Bounds on the magnetization curve of the spin-1/2 Heisenberg antiferromagnet on a modulated ruby lattice, J = (1, 1/3, 3/4, 1/3)

Spins 1/2 sit on an infinite ruby lattice with a periodic pattern of couplings. Its 2D cell has six sites (A1 to A4, B1, B2), and B2(1,0) is B2 shifted by (1,0) cells. Each cell's twelve bonds form four symmetry classes:
class 1, J₁ = 1: A1–B1, A2–B2(1,0), A3–B1(−1,0), A4–B2 (making three-site paths)
class 2, J₂ = 1/3: A1–A3, A2–A4 (making dimers)
class 3, J₃ = 3/4: A1–A2(0,−1), A3–A4(0,−1) (making dimers)
class 4, J₄ = 1/3: A1–B2, A2–B1, A3–B2, A4–B1 (making three-site paths)
H = Σ J Sᵢ·Sⱼ − h Σ Sᶻᵢ counts each bond once, with ħ = 1. Bound the ground-state energy per site e at every h ≥ 0, and the field h* at which all spins become polarized.

Decimal bounds and ranges are rounded outwards (lower ends down, upper ends up). Gaps and the trial energy's size come from the rounded bounds.

Let c₁, c₂, c₃, c₄ be the mean of ⟨S·S⟩ over each class, and m that of ⟨Sᶻ⟩, which by site letter is m = (2/3)m(A) + (1/3)m(B). Then e = (2/3)c₁ + (1/9)c₂ + (1/4)c₃ + (2/9)c₄ − hm. A piece with total spin T has Tᶻ ≤ T, so any rising line under its levels, plotted against T, is an operator inequality in Tᶻ. Averaged over the piece's symmetry copies, it holds for these means in any state. S₁, S₂, … are a piece's spins as listed, and a sum of spins shares its letter with its quantum number.

The bond A1–B1 has levels −3/4, 1/4 at T = 0, 1, so c₁ ≥ max[−3/4, m(A) + m(B) − 3/4].
The bond A1–A3 likewise gives c₂ ≥ max[−3/4, 2m(A) − 3/4].
The bond A1–A2(0,−1) likewise gives c₃ ≥ max[−3/4, 2m(A) − 3/4].
The bond A1–B2 likewise gives c₄ ≥ max[−3/4, m(A) + m(B) − 3/4].
(a) On the triangle {A1, A3, B2}, T = S₁+S₂+S₃ gives S₁·S₂ + S₁·S₃ + S₂·S₃ = (1/2)T(T+1) − 9/8. Its lowest level for each T is −3/4, 3/4 at T = 1/2, 3/2, and Tᶻ averages to 2m(A) + m(B). So
  c₂ + 2c₄ ≥ max[−3/4, 3m(A) + (3/2)m(B) − 3/2].
(b) On the two-arm star {B1, A1, A3(1,0)}, K = S₂+S₃ and T = S₁+K give S₁·K = (1/2)T(T+1) − (1/2)K(K+1) − 3/8. Its lowest level for each T is −1, 1/2 at T = 1/2, 3/2, and Tᶻ averages to 2m(A) + m(B). So
  2c₁ ≥ max[−1, 3m(A) + (3/2)m(B) − 7/4].
(c) The two-arm star {A1, B1, A2(0,−1)} has the levels of (b), and Tᶻ averages to 2m(A) + m(B). So
  c₁ + c₃ ≥ max[−1, 3m(A) + (3/2)m(B) − 7/4].

Minimizing e under these, with c₁ ≤ 1/4, c₂ ≤ 1/4, c₃ ≤ 1/4, c₄ ≤ 1/4, |m(A)| ≤ 1/2 and |m(B)| ≤ 1/2, gives a broken line:
h | optimal c₁, c₂, c₃, c₄ | optimal m(A), m(B) | e ≥
0 to 3/2 | −1/2, 1/4, −1/2, −1/2 | 1/8, 1/8 | −13/24 − (1/8)h
3/2 to 19/8 | −1/2, 1/4, −1/4, −1/2 | 1/4, 0 | −23/48 − (1/6)h
above 19/8 | 1/4, 1/4, 1/4, 1/4 | 1/2, 1/2 | 5/16 − (1/2)h
As e is concave in h, and its slope is at least −1/2, only the corners need proof, each by a positive combination of the inequalities:
  h = 0: e = (1/9)(c₂ + 2c₄) + (5/12)c₁ + (1/4)(c₁ + c₃) ≥ −1/12 − 5/24 − 1/4 = −13/24
  h = 3/2: e = (1/2)(c₁ − m(A) − m(B)) + (1/4)(c₃ − 2m(A)) + (1/9)(c₂ + 2c₄) + (1/6)c₁ ≥ −3/8 − 3/16 − 1/12 − 1/12 = −35/48
  h = 19/8: e = (1/2)(c₁ − m(A) − m(B)) + (1/4)(c₃ − 2m(A)) + (1/18)(2c₂ + 4c₄ − 6m(A) − 3m(B)) + (1/24)(4c₁ − 6m(A) − 3m(B)) ≥ −3/8 − 3/16 − 1/6 − 7/48 = −7/8

Trial states give upper bounds. In the cone state the spins have azimuth 0° at A1, 60° at A2, 240° at A3, 300° at A4, 180° at B1, 120° at B2, advancing by 120° and 240° per cell along the axes, and one polar angle θ. So e ≤ −(13/48) sin²θ + (5/16) cos²θ − (1/2)h cos θ, which is least at cos θ = (3/7)h, up to 1.
State 1 has all spins up: c₁ = 1/4, c₂ = 1/4, c₃ = 1/4, c₄ = 1/4 and m = 1/2, so e ≤ 5/16 − (1/2)h.

The pieces are added one at a time below. Gaps are relative to 0.270, the size of the trial energy at h = 0. The last column is what the inequalities allow once e is at most the trial energy, before that is rounded.
h | e ≥ from bonds | with (a) | with (b) | with (c) | e ≤ | gap | m over its saturated value
0 | −0.938 | −0.771 | −0.605 | −0.542 | −0.270 (cone) | 101% | ≤ 0.51
0.5 | −0.938 | −0.771 | −0.646 | −0.605 | −0.297 (cone) | 114% | ≤ 0.62
1 | −0.938 | −0.771 | −0.688 | −0.667 | −0.377 (cone) | 107% | ≤ 0.73
1.5 | −0.938 | −0.771 | −0.730 | −0.730 | −0.511 (cone) | 81% | ≤ 0.83
2 | −0.938 | −0.855 | −0.813 | −0.813 | −0.699 (cone) | 42% | 0.15 to 0.94

Above h = 19/8 the lower bound equals the polarized state's energy, so h* ≤ 19/8. The cone is lower than that state up to h = 7/3. So 2.333 ≤ h* ≤ 2.375.